From density inequalities to an energy bound: Es³⁷⁺

The einsteinium ion Es³⁷⁺ has 62 electrons and a fixed nucleus, with H = Σᵢ(−½∇ᵢ² − 99/rᵢ) + W (continuum, nonrelativistic, atomic units), where W sums 1/rᵢⱼ over 1891 pairs. A state with density ρ has kinetic energy T ≥ K∫ρ^(5/3) with K = 2.235 (Lieb–Thirring, with Frank, Hundertmark, Jex and Nam's constant), and ⟨W⟩ ≥ D(ρ) − C∫ρ^(4/3) with C = 1.68 (Lieb–Oxford), where D is the Hartree energy. Use them to bound Es³⁷⁺'s lowest energy E.

Bounds are rounded outwards (lower ones down, upper ones up). Gaps and percentages come from the printed numbers.

The Hartree–Fock determinant [Kr] 4d¹⁰ 4f¹⁴ 5s² ¹S gives E ≤ −29886. It has T = 29886 against K∫ρ^(5/3) = 22249, and a repulsion 440 below its Hartree energy against the allowance C∫ρ^(4/3) = 963 (ρ spherically averaged). So Lieb–Thirring gives away 7637, or 26% of T, and Lieb–Oxford 523.

Without W, Lieb–Thirring gives E ≥ −1.471 × 99² × 62^(1/3) ≥ −57062, where the exact shells give −99²(2/2 + 8/8 + 18/18 + 32/32 + 2/50) ≥ −39597. To keep W, use D(ρ) ≥ ∫Vρ − D(σ), which drops D(ρ − σ) ≥ 0. Here σ is a sum of Gaussians of charges q and radii a, with the potential V = Σq erf(r/a)/r. Then E ≥ 62μ − D(σ) + ∫min[Kρ^(5/3) − Cρ^(4/3) − (99/r − V + μ)ρ], minimized over ρ at each point. With (q, a) = (0.94, 0.0052), (5.4, 0.025), (18.9, 0.078), (36.9, 0.22) and μ = −68, E ≥ −45245. That is still 5648 below the bare shells.

Instead, apply Lieb–Thirring only to a share ε of T, just to tame the concave term, and keep the rest exact. As f(ρ) = εKρ^(5/3) − Cρ^(4/3) ≥ −C²ρ/(4εK), that costs about εT + 62C²/(4εK) = 29886ε + 19.6/ε, which suggests ε ≈ 0.026. The full bound is best at ε = 0.025, which leaves 62 electrons in h = −0.4875∇² − 99/r + V − C²/(0.1K), a shift of about 12.6. Then (q, a) = (1.2, 0.0086), (5.1, 0.034), (14.4, 0.09), (23.4, 0.23), (17.7, 0.3) gives D(σ) ≤ 8759.54 (the unrounded sum of self-energies near 66.8, 305, 919, 950, 417 and cross terms near 197, 216, 138, 79.9, 861, 579, 337, 1539, 918, 1236) and, per electron, the lower bounds 1s² −4432.16, 2s² −821.11, 2p⁶ −797.15, 3s² −250.67, 3p⁶ −239.00, 3d¹⁰ −217.30, 4s² −103.61, 4p⁶ −98.13, 4d¹⁰ −87.94, 4f¹⁴ −73.88, 5s² −60.27, so E ≥ −22228.04 − 8759.54 ≥ −30988.

A better line under f is a tangent to its convex envelope g, taken at the local value of σ: f(ρ) ≥ g(σ) + g′(σ)(ρ − σ). For ε = 0.035, g = f above ρ = (C/(2εK))³ = 1238, where the determinant has about 16 electrons. Now h = −0.4825∇² − 99/r + V + g′(σ), with (q, a) = (0.15, 0.0045), (1.2, 0.01), (5.5, 0.036), (15.3, 0.095), (39.6, 0.26). The tables give its terms at a few radii (adding V's parts as rounded), and then its filled levels beside the unscreened ones.

r | σ | V | g′(σ)
0.01 | 105000 | 15 + 101 + 168 + 181 + 172 = 637 | 184
0.02 | 23000 | 7 + 60 + 156 + 179 + 172 = 574 | 41.7
0.05 | 5900 | 3 + 24 + 105 + 166 + 170 = 468 | 2.09
0.1 | 1420 | 1 + 12 + 55 + 132 + 164 = 364 | −8.71
0.2 | 262 | 0.7 + 6.0 + 27.5 + 76.3 + 143.2 = 253.7 | −9.02
0.5 | 10 | 0.3 + 2.4 + 11.0 + 30.6 + 78.7 = 123.0 | −9.02
1 | under 0.001 | 0.1 + 1.2 + 5.5 + 15.3 + 39.6 = 61.7 | −9.02

subshell | electrons | −99²/(1.93n²) | determinant's orbital energy | level ≥
1s | 2 | −5078 | −4372 | −4308.13
2s | 2 | −1270 | −813 | −805.17
2p | 6 | −1270 | −789 | −784.26
3s | 2 | −564 | −245 | −245.12
3p | 6 | −564 | −233 | −234.55
3d | 10 | −564 | −211 | −214.55
4s | 2 | −317 | −95.7 | −99.61
4p | 6 | −317 | −90.0 | −94.45
4d | 10 | −317 | −79.6 | −84.65
4f | 14 | −317 | −65.1 | −70.77
5s | 2 | −203 | −48.5 | −56.74

With D(σ) ≤ 8844.06 (the unrounded sum of self-energies near 1.99, 57.4, 335, 983, 2406 and cross terms near 18.5, 25.7, 27.2, 25.8, 199, 217, 206, 935, 936, 2470) and ∫[σg′(σ) − g(σ)] ≤ 267.74, E ≥ −21691.88 − 8844.06 − 267.74 ≥ −30804. Other shares, with σ refitted, give:

ε | constant shift: E ≥ | tangent: E ≥ | gain
0.009 | −31892 | −31887 | 5
0.02 | −31029 | −30951 | 78
0.07 | −31946 | −30988 | 958
0.1 | −32918 | −31225 | 1693

Evaluating each step in the determinant splits the gap (uncertified):

step | constant, ε = 0.025 | tangent, ε = 0.035
Lieb–Oxford | 523 | 523
Lieb–Thirring on εT | 191 | 267
replacing f by a line | 376 | 119
D(ρ − σ) | 1 | 2
the rest (orbital relaxation, mesh and rounding) | 11 | 7

The pointwise, constant and tangent bounds miss the determinant by 51%, 3.7% and 3.1% of its energy. In the last, Lieb–Oxford causes 57% of the gap. The bound −30804 closes 91% of the bare shells' gap. Onsager's smearing, which needs no share of T, gives the best bound, E ≥ −30308. The pointwise, constant and tangent bounds took 0.5, 1 and 9 seconds, but the constant one started from the σ of Onsager's bound, which took 6.